Ising model on the checkerboard lattice, with J₁, J₂, J₂′, J₄, J₅′ and h

The infinite checkerboard lattice consists of the integer points (x, y) with x + y odd, with metric R² = x² + y². Only symmetries that also keep the grid of points with x and y both even count. Each site has a spin σ = ±1, and H = Σ J σᵢσⱼ − Σ h σᵢ, counting each pair once, with couplings labelled by symmetry class.

class | R² | example | pairs per site
1 | 2 | (1,0) to (0,1) | 2
2 | 4 | (−1,0) to (1,0) | 1
2′ | 4 | (0,1) to (2,1) | 1
4 | 10 | (3,0) to (0,1) | 4
5′ | 16 | (0,1) to (4,1) | 1

Bound the ground-state energy per site, E₀, for (J₁, J₂, J₂′, J₄, J₅′, h) = (10, −5, 5, −3, −2, 26), (3, 1, −1, −1, 1, 8), (4, −1, 1, −1, 1, 8), (20, −11, 1, −3, 2, 52) and (10, −9, 6, 4, 7, 60).

With spatial averages M = ⟨σ⟩ and C = ⟨σᵢσⱼ⟩, the energy per site is E = 2J₁C₁ + J₂C₂ + J₂′C₂′ + 4J₄C₄ + J₅′C₅′ − hM. An inequality that holds in every state of a small cluster can be averaged over all the cluster's symmetry images. That makes it a linear constraint on these moments in any configuration, periodic or not. Below, a, b, c, … are the values on a cluster's sites, in order, and brackets give the classes of their pairs. Each step adds a constraint that the last optimum violates, and minimizes E again. The steps were picked from a wider search, with the final certificate known.

For (10, −5, 5, −3, −2, 26), E = −26M + 20C₁ − 5C₂ + 5C₂′ − 12C₄ − 2C₅′. Term by term, E ≥ −70 at the moments (M, C₁, C₂, C₂′, C₄, C₅′) = (1, −1, 1, −1, 1, 1).
On the pair a (1,0), b (0,1) [in class 1], L₁ = ⟨(1−a)(1−b)⟩ = 1 − 2M + C₁ ≥ 0. It was −2 at the last optimum; now linear programming gives E ≥ −44 at (0, −1, 1, −1, 1, 1).
On the triangle a (1,0), b (3,0), c (0,1) [ac in class 1; ab in 2; bc in 4], ⟨(a−b+c)²⟩ = 3 + 2C₁ − 2C₂ − 2C₄ ≥ 1, as the sum is odd, so L₂ = 1 + C₁ − C₂ − C₄ ≥ 0. It was −2; now E ≥ −34 at (0, −1, −1, −1, 1, 1).
On (1,0), (−2,1), (1,2) [ac in 2′; ab, bc in 4], (a−b+c)² ≥ 1 gives L₃ = 1 + C₂′ − 2C₄ ≥ 0. It was −2; now E ≥ −27 at (0, −1, 0, −1, 0, 1).
On (1,0), (0,1), (4,1) [ab in 1; ac in 4; bc in 5′], (a+b−c)² ≥ 1 gives L₄ = 1 + C₁ − C₄ − C₅′ ≥ 0. It was −1; now E ≥ −25 at (1/2, 0, 1, −1, 0, 1).
On (0,1), (2,1) [in class 2′], L₅ = ⟨(1−a)(1−b)⟩ = 1 − 2M + C₂′ ≥ 0. It was −1, but (0, −1, 0, −1, 0, 0) still reaches −25.
On (1,0), (0,1), (2,1) [ab, ac in 1; bc in 2′], (a+b+c)² ≥ 1 gives L₆ = 1 + 2C₁ + C₂′ ≥ 0. It was −2; now E ≥ −70/3 at (1/3, −1/3, 1/3, −1/3, 1/3, 1/3).
On a (1,0), b (0,1), c (4,1), d (1,2) [ab, bd in 1; ad in 2′; ac, cd in 4; bc in 5′], ⟨(a+b−c+d−1)²⟩ = 5 − 4M + 4C₁ + 2C₂′ − 4C₄ − 2C₅′ ≥ 1, so L₇ = 2 − 2M + 2C₁ + C₂′ − 2C₄ − C₅′ ≥ 0. It was −2/3; now E ≥ −22 at (1/3, −1/3, 1/3, −1/3, 1/3, −1/3).
On the square a (1,0), b (0,1), c (2,1), d (1,2) [ab, ac, bd, cd in 1; ad, bc in 2′], ⟨(a+b+c+d−1)²⟩ = 5 − 8M + 8C₁ + 4C₂′ ≥ 1, so L₈ = 1 − 2M + 2C₁ + C₂′ ≥ 0. It was −2/3; now E ≥ −43/2 at (1/2, 0, 1/2, 0, 1/2, 0).
The certificate is E + 43/2 = (19/2)L₁ + 5L₂ + (3/2)L₃ + (3/4)L₅ + 2L₇ + (3/4)L₈, in which no term is negative. From above, a search of periodic cells suggests σ = −1 only at (0,−1), (3,0), (0,1), (1,4), with periods (4,4), (4,−4) (16-site 2√2×2√2 cell). Per cell 16 of 32, 4 of 16, 8 of 16, 16 of 64 and 8 of 16 pairs are antiparallel, which matches the optimum, so E₀ = −43/2.
Relative to the ordering energy (a uniformly random configuration’s energy minus this one’s), 43/2, the gap went 226%, 105%, 58%, 26%, 16%, 16%, 8.5%, 2.3%, 0, and dropping one constraint reopens it to 44% (L₁), 40% (L₂), 7.0% (L₃), 2.3% (L₅), 4.7% (L₇) or 2.3% (L₈). For general couplings the multipliers are (J₂ − 2J₂′ − 4J₄ + 2J₅′ + h)/2 on L₁, −J₂ on L₂, (J₂ − 4J₄ + 2J₅′)/2 on L₃, (2J₂′ + 4J₄ + h − 4J₁ − 3J₂ − 2J₅′)/4 on L₅, −J₅′ on L₇ and (4J₁ + J₂ + 2J₂′ + 4J₄ + 2J₅′ − h)/4 on L₈. Varying h alone, the proof holds for 23 ≤ h ≤ 29. Above 29 the structure is beaten by σ = +1 everywhere, with moments (1, 1, 1, 1, 1, 1).

For (3, 1, −1, −1, 1, 8), E = −8M + 6C₁ + C₂ − C₂′ − 4C₄ + C₅′. With L₁ to L₈, E ≥ −13 at (0, −1, −1, 1, 1, −1).
On (0,−1), (3,0), (0,1) [ac in 2; ab, bc in 4], (a−b+c)² ≥ 1 gives L₉ = 1 + C₂ − 2C₄ ≥ 0. It was −2; now E ≥ −29/3 at (0, −1, −1/3, 1, 1/3, −1).
On (1,0), (−2,1), (0,1) [ac in 1; bc in 2′; ab in 4], (a−b+c)² ≥ 1 gives L₁₀ = 1 + C₁ − C₂′ − C₄ ≥ 0. It was −4/3; now E ≥ −39/5 at (2/5, −1/5, 1/5, 1/5, 3/5, −1).
On (0,1), (4,1) [in class 5′], L₁₁ = ⟨(1−a)(1−b)⟩ = 1 − 2M + C₅′ ≥ 0. It was −4/5; now E ≥ −7 at (2/5, −1/5, 1/5, 1/5, 3/5, −1/5).
On a (0,−1), b (1,0), c (3,0), d (0,1) [ab, bd in 1; ad, bc in 2; ac, cd in 4], ⟨(a+b−c+d−1)²⟩ = 5 − 4M + 4C₁ − 4C₄ ≥ 1, so L₁₂ = 1 − M + C₁ − C₄ ≥ 0. It was −1/5, but (1/3, −1/3, −1/3, 1/3, 1/3, −1/3) still reaches −7.
On the square a (0,−1), b (−1,0), c (1,0), d (0,1) [ab, ac, bd, cd in 1; ad, bc in 2], ⟨(a+b+c+d−1)²⟩ = 5 − 8M + 8C₁ + 4C₂ ≥ 1, so L₁₃ = 1 − 2M + 2C₁ + C₂ ≥ 0. It was −2/3; now E ≥ −13/2 at (1/2, 0, 0, 1/2, 1/2, 0).
The certificate is E + 13/2 = L₁ + (1/4)L₉ + L₁₀ + L₁₁ + (5/2)L₁₂ + (3/4)L₁₃. Take σ = −1 only at (3,0), (−2,1), (0,1), (3,2), with periods (4,4), (4,−4) (16-site 2√2×2√2 cell). Per cell 16 of 32, 8 of 16, 4 of 16, 16 of 64 and 8 of 16 pairs are antiparallel, which matches the optimum, so E₀ = −13/2.
Relative to the ordering energy, 13/2, the gap went 100%, 49%, 20%, 7.7%, 7.7%, 0, and dropping one constraint reopens it to 7.7% (L₁), 7.7% (L₉), 7.7% (L₁₀), 15% (L₁₁), 7.7% (L₁₂) or 7.7% (L₁₃). The simpler choice of σ = −1 only where 2x − y ≡ 0, 2, 7 mod 12 (12-site cell) has moments (1/2, 0, 0, 1/3, 1/2, 0), so the certificate's nonzero term is L₁₀ = 1/6, and it lies 1/6 above the lower bound.

For (4, −1, 1, −1, 1, 8), E = −8M + 8C₁ − C₂ + C₂′ − 4C₄ + C₅′. With L₁ to L₁₃, E ≥ −7 at (1/3, −1/3, 1/3, 1/3, 1/3, −1/3).
The certificate is E + 7 = L₂ + 2L₈ + L₁₀ + L₁₁ + 2L₁₂. Take σ = −1 only where 3x + y ≡ 1, 3 mod 8 (8-site cell). Per cell 12 of 16, 4 of 8, 4 of 8, 8 of 32 and 8 of 8 pairs are antiparallel, and the moments are (0, −1/2, 0, 0, 1/2, −1), so E₀ = −7.
Relative to the ordering energy, 7, dropping one constraint reopens the gap to 14% (L₂), 9.5% (L₈), 9.5% (L₁₁) or 5.7% (L₁₂). Dropping just L₁₀ costs nothing. The simpler choice of σ = −1 only where y ≡ 0 mod 3 (6-site cell) has moments (1/3, −1/3, 1/3, 1/3, 1/3, 1/3), so the certificate's nonzero term is L₁₁ = 2/3, and it lies 2/3 above the lower bound.

For (20, −11, 1, −3, 2, 52), E = −52M + 40C₁ − 11C₂ + C₂′ − 12C₄ + 2C₅′. With L₁ to L₁₃, E ≥ −40 at (0, −1, 1, 1, −1, −1).
On (−2,1), (0,1), (2,1) [ab, bc in 2′; ac in 5′], (a−b+c)² ≥ 1 gives L₁₄ = 1 − 2C₂′ + C₅′ ≥ 0. It was −2; now E ≥ −116/3 at (1/3, −1/3, 1/3, 1/3, 1/3, −1/3).
On a (0,−1), b (−1,0), c (1,0), d (−2,1), e (0,1), f (2,1), g (1,2), add these lines, whose means follow the arrows:
  −(a + b + c + d + e + g) − 2f → −8M
  2(bd + eg) + ab + ce + cf + fg → 8C₁
  −(ae + bc) → −2C₂
  cg − ef − 2de → −2C₂′
  −(ag + bf + cd) − 2dg → −5C₄
  df → C₅′
  ad + af − 2bg → 0, in a further class 3, with R² = 8
Over 2⁷ states the least sum is −8, so L₁₅ = 8 − 8M + 8C₁ − 2C₂ − 2C₂′ − 5C₄ + C₅′ ≥ 0. It was −2/3; now E ≥ −346/9 at (1/3, −1/3, 5/9, 1/3, 1/9, −1/3).
The certificate is E + 346/9 = (185/9)L₁ + (31/3)L₂ + (29/9)L₈ + (8/9)L₁₁ + (7/9)L₁₄ + (1/3)L₁₅. Take σ = −1 only at (0,−3), (3,−2), (−2,−1), (0,−1), (3,0), (5,0), (−2,1), (0,1), (4,3), (−1,4), (1,4), (1,6), with periods (6,6), (6,−6) (36-site 3√2×3√2 cell). Per cell 48 of 72, 8 of 36, 12 of 36, 64 of 144 and 24 of 36 pairs are antiparallel, which matches the optimum, so E₀ = −346/9.
Relative to the ordering energy, 346/9, the gap went 4.0%, 0.58%, 0, and dropping one constraint reopens it to 37% (L₁), 8.9% (L₂), 3.0% (L₈), 2.3% (L₁₁), 4.0% (L₁₄) or 0.58% (L₁₅). For general couplings the multipliers are (40J₄ + 6h − 6J₁ − 13J₂ − 6J₂′ − 12J₅′)/9 on L₁, (8J₄ − 5J₂)/3 on L₂, (12J₁ + 2J₂ + 3J₂′ + 16J₄ + 6J₅′ − 3h)/9 on L₈, (6J₂′ + 12J₅′ + 3h − 12J₁ − 2J₂ − 16J₄)/18 on L₁₁, (12J₁ − 4J₂ − 6J₂′ + 40J₄ + 6J₅′ − 3h)/18 on L₁₄ and (J₂ − 4J₄)/3 on L₁₅. Varying h alone, the proof holds for 140/3 ≤ h ≤ 170/3. Below 140/3 the structure is beaten by σ = −1 only where y ≡ 0, 2, 5 mod 8 (8-site cell), with moments (1/4, −1/2, 1/2, 1/2, 0, 0).

For (10, −9, 6, 4, 7, 60), E = −60M + 20C₁ − 9C₂ + 6C₂′ + 16C₄ + 7C₅′. With L₁ to L₁₅, E ≥ −55 at (1/2, 0, 1, 0, −1, 0).
On (3,0), (0,1) [in class 4], L₁₆ = ⟨(1−a)(1−b)⟩ = 1 − 2M + C₄ ≥ 0. It was −1; now E ≥ −42 at (0, −1/2, 1, 0, −1, −1).
On the sites of L₃, (a+b+c)² ≥ 1 gives L₁₇ = 1 + C₂′ + 2C₄ ≥ 0. It was −1; now E ≥ −208/5 at (1/5, −2/5, 1, 1/5, −3/5, −3/5).
On the sites of L₄, (a+b+c)² ≥ 1 gives L₁₈ = 1 + C₁ + C₄ + C₅′ ≥ 0. It was −3/5; now E ≥ −124/3 at (1/3, −1/3, 1, 1/3, −1/3, −1/3).
On the sites of L₇, ⟨(a+b+c+d−1)²⟩ = 5 − 8M + 4C₁ + 2C₂′ + 4C₄ + 2C₅′ ≥ 1, so L₁₉ = 2 − 4M + 2C₁ + C₂′ + 2C₄ + C₅′ ≥ 0. It was −2/3; now E ≥ −39 at (1/2, 0, 1, 0, 0, 0).
On a (1,−2), b (−2,−1), c (1,0), d (−2,1), e (0,1), f (2,1), g (1,2), add:
  −b − 2d − 3(a + c + e + f + g) → −18M
  ce + cf + eg + fg → 4C₁
  −bd → −C₂
  ac + cg + de + ef → 4C₂′
  ab + ae + af + bc + dg → 5C₄
  ag + df → 2C₅′
Over 2⁷ states the least sum is −8, so L₂₀ = 8 − 18M + 4C₁ − C₂ + 4C₂′ + 5C₄ + 2C₅′ ≥ 0. It was −2; now E ≥ −75/2 at (3/8, −1/4, 1, 1/2, −1/4, 0).
On (1,0), (3,0), (0,3) [ab in 2; ac in 4; bc in a further class 6, with R² = 18], (a−b+c)² ≥ 1 gives 1 − C₂ + C₄ − C₆ ≥ 0. On a (1,0), b (0,1), c (4,1), d (1,4) [ab in 1; ac, bd in 4; ad, bc in 5′; cd in 6], ⟨(a+b+c+d−1)²⟩ = 5 − 8M + 2C₁ + 4C₄ + 4C₅′ + 2C₆ ≥ 1, so 2 − 4M + C₁ + 2C₄ + 2C₅′ + C₆ ≥ 0. Adding these two cancels C₆ and leaves L₂₁ = 3 − 4M + C₁ − C₂ + 3C₄ + 2C₅′ ≥ 0. It was −1/2; now E ≥ −110/3 at (1/3, −1/3, 1, 1/3, −1/3, 1/3).
The certificate is E + 110/3 = (31/3)L₁ + (4/3)L₈ + (19/6)L₁₆ + (7/6)L₂₀ + (7/3)L₂₁ + (11/2)(1 − C₂). Take σ = −1 only where y ≡ 0, 2 mod 6 (6-site cell). Per cell 8 of 12, 0 of 6, 2 of 6, 16 of 24 and 2 of 6 pairs are antiparallel, which matches the optimum, so E₀ = −110/3.
Relative to the ordering energy, 110/3, the gap went 50%, 15%, 13%, 13%, 6.4%, 2.3%, 0, and dropping one constraint reopens it to 2.6% (L₁), 3.0% (L₁₆), 6.4% (L₂₀) or 2.3% (L₂₁). Dropping just L₈ costs nothing. As C₅′ = 1/3 + (1/3)L₁ − (2/3)L₈ − (11/6)L₁₆ + (1/6)L₂₀ + (1/3)L₂₁ − (1/2)(1 − C₂), any configuration within ε of E₀ has 1/3 − (11/19)ε ≤ C₅′ ≤ 1/3 + (1/7)ε.

The searches whose results were kept took 0.8 s.